Weighted cluster bounds for the Hubbard model on the square lattice of coupled ladders at n = 1/3

Spin-½ electrons move on an infinite two-dimensional lattice with sites A and B in each cell. Each cell's bonds, with the far end's cell offset in brackets, are of three types:
  α (in ladders): A–B, with t = 1
  β (in ladders): A–A(0,1), B–B(0,1), with t = 1
  γ (between ladders): B–A(1,0), with t = 0.7
Each site has four bonds.

  H = −Σ_bonds t T_ij + Σ_sites U d_i,

with T_ij = Σ_σ (c†_iσ c_jσ + h.c.), n_i = n_i↑ + n_i↓ and d_i = n_i↑ n_i↓. Here U = 6. There are n = 1/3 electrons per site, or 2/3 per cell, and e is the ground-state energy per site. How well do clusters of 2 to 8 sites, and stars, bound e from below?

Bounds are rounded outwards (lower ones down, upper ones up), and levels are rounded down unless marked “about”; a tiny safety margin can shift even round values. Unless stated otherwise, gaps and percentages come from the printed numbers.

Single bonds. Sharing each site's terms equally among its bonds writes H − μ Σ n_i, with μ = −4, as a sum of two-site operators h.
  α, 1 per cell: h = −T_12 + 1.5(d_1 + d_2) + (n_1 + n_2). With N = 0 to 4 electrons the lowest levels are 0, 0, 2.75 − 0.25√73 ≥ 0.6139, 3.5 and 7.
  β, 2 per cell: the same h as α.
  γ, 1 per cell: h = −0.7 T_12 + 1.5(d_1 + d_2) + (n_1 + n_2). The levels are 0, 0.3, 2.75 − 0.05√1009 ≥ 1.1617, 3.8 and 7.
A cell has ⟨Σ n_i⟩ = 2/3, so e ≥ [0 + 2 × (0) + 0 − 4 × 2/3]/2 ≥ −1.3334.

Stars. Give each site its own terms, with μ = −1, and half of each of its bonds. Its neighbours then enter through a single orbital 2, with hopping ½√(Σt²).
  Σt² = 3 × 1² + 0.7², so h = −√0.8725 T_12 + 6 d_1 + n_1, with lowest levels 0, 0.5 − 0.05√449 ≥ −0.5595, −0.9783, 0.8775 and 8 for N = 0 to 4.
So e ≥ [2 × (−0.9783) − 1 × 2/3]/2 ≥ −1.3117.

Upper bounds come from trial states. Uncorrelated sites, filled at random so as to minimize just the on-site terms, have energy 0. A Hartree–Fock state with no appreciable local spins and about equal densities on all sites gives e ≤ −0.7812. Separate strips holding 7/8 of the bonds, in matrix-product states of bond dimension 120, give e ≤ −0.8210. A gap is the distance from a lower bound to −0.8210, relative to the energy 0.8210 gained over the uncorrelated sites.

Anderson's clusters. Averaging a ground state over the lattice's symmetries keeps its energy and gives equivalent terms equal means. All sites are equivalent. So if a cluster operator h has the same total coefficient, for each type of term, as one cell of H − μ Σ n_i, then 2e − (2/3)μ = ⟨h⟩, which is at least the lowest level λ of h over all sectors of particle number and Sᶻ. Each bound has its own best μ, and a cluster's means refer to a mixture of the lowest states of h with the right density. Several clusters (I, II, …) may share h, and then their λ add. In equal sharing, each of them counts once for every symmetric copy that it has per cell. The table gives the lower bound on e when each total is shared equally, and when the shares are optimized. Sites are named by position, so B10 is site B of cell (1,0).
row | sites | shape | bonds | largest sector | equal weights | optimized | gap | seconds
(a) | A00 B00 A01; B00 B01 A10 | path; path | 1α 1β; 1β 1γ | 9 | −1.3175 | −1.2334 | 50% | 0.1
(b) | A00 B00 B01 A10 | star | 1α 1β 1γ | 36 | −1.4158 | −1.1609 | 41% | <0.1
(c) | A00 B00 A01 B01 A10 | 4-ring, one dangling site | 2α 2β 1γ | 100 | −1.2107 | −1.1407 | 39% | 0.1
(d) | B00 A01 B01 B02 A11 | star | 1α 2β 1γ | 100 | −1.3743 | −1.1343 | 38% | 0.1
(e) | A00 B00 A01 B01 A10 A11 | two 4-rings | 2α 3β 2γ | 400 | −1.1634 | −1.1375 | 39% | 0.3
(f) | A00 B00 A01 B01 B02 A11 | 4-ring, two dangling sites | 2α 3β 1γ | 400 | −1.2596 | −1.1324 | 38% | 0.6
(g) | A00 B00 A01 B01 A02 B02 A11 | two 4-rings, one dangling site | 3α 4β 1γ | 1225 | −1.1385 | −1.0562 | 29% | 1
(h) | A00 B00 A01 B01 A02 B02 A10 A11 | three 4-rings | 3α 5β 2γ | 4900 | −1.0663 | −1.0231 | 25% | 25
(i) | B01 A10 B10 A11 B11 A12 B12 A21 | two 4-rings, two dangling sites | 3α 4β 2γ | 4900 | −1.1287 | −1.0233 | 25% | 3
With equal weights (b), (d) and (f) each lose to some smaller cluster. Optimized, (g) with 7 sites beats every equal-weight row. At equal size, optimized (d) beats (c) and (f) beats (e) despite having fewer bonds.

Number the sites as listed, from 1. Row (a) has bonds α 12, β 13 in I and β 12, γ 13 in II. Its optimized weights, at μ = −2.6, round to
  h on I = −T_12 − 1.16 T_13 + 2 d_1 + 2 d_2 + 2 d_3 + 1.73 n_1 + 0.57 n_2 + 0.73 n_3.
  h on II = −0.84 T_12 − 0.7 T_13 + 2 d_1 + 2 d_2 + 2 d_3 + 1.24 n_1 + 0.53 n_2 + 0.4 n_3.
With 0, 1, 2, … electrons the lowest levels are about 0.00, −0.430, −0.410, 0.89, 3.20, 7.24, 12.06 on I; 0.00, −0.303, −0.22, 0.86, 3.02, 6.32, 10.34 on II. The proved minima give e ≥ [−0.4301 − 0.3034 − 2.6 × 2/3]/2 ≥ −1.2335. Keeping more decimals of the minima gives −1.2334.

Row (d) has bonds α 23, β 13 34, γ 35. Its optimized weights, at μ = −2.91, round to
  h = −T_23 − 2(T_13 + T_34)/2 − 0.7 T_35 + 2.97(d_1 + d_4)/2 + 1.49 d_2 + 6.41 d_3 + 1.13 d_5 + 1.56(n_1 + n_4)/2 + 0.78 n_2 + 2.95 n_3 + 0.53 n_5.
The levels are about 0.00, −0.328, −0.329, 0.38, 1.34, 2.66, 4.39, 6.56, 8.74, 13.82, 23.64. The proved minimum gives e ≥ [−0.3287 − 2.91 × 2/3]/2 ≥ −1.1344. A separate certificate, not shown, has less rounded coefficients, and its own minimum over all particle numbers gives −1.1343.

Row (f) has bonds α 12 34, β 13 24 45, γ 46. Its optimized weights, at μ = −2.34, round to
  h = −0.11 T_12 − 0.89 T_34 − 0.1 T_13 − 1.01 T_24 − 0.89 T_45 − 0.7 T_46 + 0.05 d_1 + 1.73 d_2 + 1.57 d_3 + 6.23 d_4 + 1.33 d_5 + 1.09 d_6 − 0.03 n_1 + 0.69 n_2 + 0.58 n_3 + 2.58 n_4 + 0.51 n_5 + 0.35 n_6.
The levels are about 0.00, −0.49, −0.705, −0.702, −0.659, −0.11, 0.65, 1.79, 3.31, 5.23, 7.42, 12.12, 21.36. The proved minimum gives e ≥ [−0.7049 − 2.34 × 2/3]/2 ≥ −1.1325. A separate certificate with less rounded coefficients gives −1.1324.

Row (i) has bonds α 23 45 67, β 24 35 46 57, γ 14 58. In its certificate, at μ = −1.5, h is the sum over rows of the coefficient times the average of the operators.
operators | equal share | mean at equal shares (uncertified) | optimized coefficient, rounded
T_ij on α bonds, total −1:
  T_23, T_67 | 2/3 | 0.39 | −0.41
  T_45 | 1/3 | 0.60 | −0.59
d_i, total 12:
  d_1, d_8 | 1/4 | 0.001 | 0.57
  d_2, d_3, d_6, d_7 | 1/2 | 0.01 | 4.51
  d_4, d_5 | 1/4 | 0.04 | 6.92
n_i, total 3:
  n_1, n_8 | 1/4 | 0.17 | 0.24
  n_2, n_3, n_6, n_7 | 1/2 | 0.30 | 0.71
  n_4, n_5 | 1/4 | 0.57 | 2.05
The terms that leave no choice add −2(T_24 + T_35 + T_46 + T_57)/4 − 0.7(T_14 + T_58)/2.
The levels are about 0.00, −0.60, −1.047, −1.046, −0.997, −0.89, −0.65, −0.34, 0.02, 0.74, 1.55, 2.79, 4.20, 6.05, 8.29, 12.77, 18.00. The proved minimum gives e ≥ [−1.0469 − 1.5 × 2/3]/2 ≥ −1.0235. A separate certificate with less rounded coefficients gives −1.0233. Equal weights let ⟨n_4⟩ exceed ⟨n_1⟩ by 0.40, and the optimum brings both to about 0.33.

Reweighting (i) gains 0.1054, or 34% of its gap at equal weights. By the unrounded bounds of separate runs, reweighting only n_i gives 83% of that gain, only d_i gives 42% and only T_ij gives 6%. Reweighting all but n_i gives 42%, all but d_i gives 88% and all but T_ij gives 93%.

The gap 0.2023 of (i) splits among the terms of H by the difference of their uncertified means:
term | coefficient per site | mean in the bound | in the best trial state | part of the gap
T_ij on α bonds | −0.5 | 0.50342 | 0.60077 | −0.0487
T_ij on β bonds | −1 | 0.64107 | 0.50810 | 0.1330
T_ij on γ bonds | −0.35 | 0.51983 | 0.16154 | 0.1254
d_i | 6 | 0.00858 | 0.00733 | −0.0075
These approximate parts add up to 0.2022.

Result: −1.0231 ≤ e ≤ −0.8210, a gap of 25%. The lower bound comes from row (h), by a separate certificate that is not shown. The best mean-field energy found, −0.7812, is too high by 0.0398 to 0.2419.